Five spin-polarized electrons on Haldane's sphere at 2l = 12 with V₁, V₃, V₅ and V₇ repulsion

N = 5 spin-polarized electrons share the 13 orbitals of one Landau level on a sphere, a finite shell with l = 6. That is the value 2l = 3 N − 3 of Laughlin's ν = 1/3 state. With n_m the number of pairs of angular momentum 2l − m (m odd), and Haldane's pseudopotentials V_m as coefficients,
H = n₁ + 0.6 n₃ + 0.4 n₅ + 0.2 n₇.
Bound the ground-state energy E.

Bounds are rounded outwards (lower ones down, upper ones up), and the certificate's constant down. Gaps come from the printed numbers.

The 6 numbers n_m ≥ 0 sum to 10. Spread evenly over the pair states they give 5.462, the mean energy of all 1,287 states. The occupations 1100000001110 of the L_z orbitals give E ≤ 4.652. An unrestricted determinant (0.1 s) gives E ≤ 4.530. The best vector in 73 occupation states (10 ms) gives E ≤ 4.114. Gaps to the best upper bound are given as shares of the 1.348 gained below that mean.

Minimizing ⟨H⟩ over mean n_m, under conditions that every state obeys, bounds E from below. The rank-k density multipole has the square G_k = 5 + 2 Σ R_k(m) n_m ≥ 0, where the 6j symbol in R_k(m) = 13(−1)^m{6 6 12−m; 6 6 k} makes it a polynomial in x = (12 − m)(13 − m)/84 − 1: R₁ = x, R₂ = (84 x² + x − 28)/55.
With G₁ alone, the minimum 3.923 has n₃ = 85/13 and n₉ = 45/13, where R₁ ≈ 0.071, −0.857 and G₁ = 0. Dually, with rounded multipliers, every V_m ≥ 0.5538 + 0.6462 R₁, and Σ R_k n_m ≥ −2.5, so E ≥ 10·0.5538 − 2.5·0.6462 ≥ 3.922.
With G₁, …, G₆ alone, the minimum 3.935 has n₃ ≈ 6.56, n₉ ≈ 3.28 and n₁₁ ≈ 0.163, where R₆ ≈ −0.166, −0.455, 0.500 and G₁ = G₆ = 0. Dually, again with rounded multipliers, every V_m ≥ 0.5684 + 0.6221 R₁ + 0.0776 R₆, so E ≥ 10·0.5684 − 2.5·0.6997 ≥ 3.934.
With G₁, …, G₈ alone, the minimum 3.946 has n₃ ≈ 6.45, n₇ ≈ 0.378 and n₉ ≈ 3.17, where R₈ ≈ −0.305, 0.178, −0.188 and G₁ = G₈ = 0.
Each row gives the bound, and the multipole that its minimum violates most, both from unrounded n_m.
conditions | E ≥ | gap | worst multipole | time
G_k, k ≤ 1 | 3.923 | 14% | G₆ = −0.32 | <1 ms
G_k, k ≤ 2 | 3.923 | 14% | G₆ = −0.32 | <1 ms
G_k, k ≤ 3 | 3.923 | 14% | G₆ = −0.32 | <1 ms
G_k, k ≤ 4 | 3.923 | 14% | G₆ = −0.32 | <1 ms
G_k, k ≤ 5 | 3.923 | 14% | G₆ = −0.32 | <1 ms
G_k, k ≤ 6 | 3.935 | 13% | G₈ = −0.19 | <1 ms
G_k, k ≤ 8 | 3.946 | 12% | all ≥ 0 | <1 ms

A rounded certificate for the full linear program subtracts
0.333 G₁ + 0.078 G₈
from H, leaving the constant −2.05500 and pair energies ≥ 0.60007. So E ≥ 10·0.60007 − 2.05500 ≥ 3.945. The best trial state's excess of 0.169 over that sits, by unrounded values, in G₈ (72%), n₅ (20%) and n₁ (6%), with the other 2% in smaller terms. The unrounded certificate, which isn't printed, proves the stronger 3.946.

For cubic O, O†O + OO† has no three-body part, so it constrains the n_m too. Its positivity for O = a†a†a† (T1: 13 blocks up to 2×2, 20 ms) gives 4.005 (gap 8.1%). Adding O = a†a†a (T2: 17 blocks up to 6×6, 50 ms) gives 4.094 (gap 1.5%). In all, 4.094 ≤ E ≤ 4.114, with the lower bound from the run with T2, whose own certificate isn't printed.

The mean n_m at each optimum, and the structure factor from all the unrounded n_m (uncertified):
m | x | spread evenly | linear program | + T1, T2 | best trial
1 | 0.57 | 2.95 | 0 | 0.05 | 0.40
3 | 0.07 | 2.44 | 6.45 | 5.51 | 5.04
5 | −0.33 | 1.92 | 0 | 1.43 | 1.00
7 | −0.64 | 1.41 | 0.38 | 0.85 | 1.47
9 | −0.86 | 0.90 | 3.17 | 1.80 | 2.00
11 | −0.98 | 0.38 | 0 | 0.36 | 0.10
G_k/5 for k = 1, …, 12, linear program: 0, 0.48, 0.34, 1.77, 2.12, 0.02, 0.46, 0, 0.50, 1.39, 0.43, 0.49.
+ T1, T2: 0.00, 0.30, 0.70, 1.72, 1.57, 0.48, 0.46, 0.23, 0.47, 0.91, 0.61, 0.55.
Best trial: 0.00, 0.43, 0.75, 1.38, 1.68, 0.42, 0.43, 0.31, 0.61, 0.95, 0.45, 0.59.

With the same H and other fluxes:
2l | E ≥ | E ≤
10 | 4.995 | 5.122
11 | 4.498 | 4.656
12 | 4.094 | 4.114
13 | 3.657 | 3.797
The cusp E(11) + E(13) − 2E(12) lies between −0.073 and 0.265, which leaves its sign open.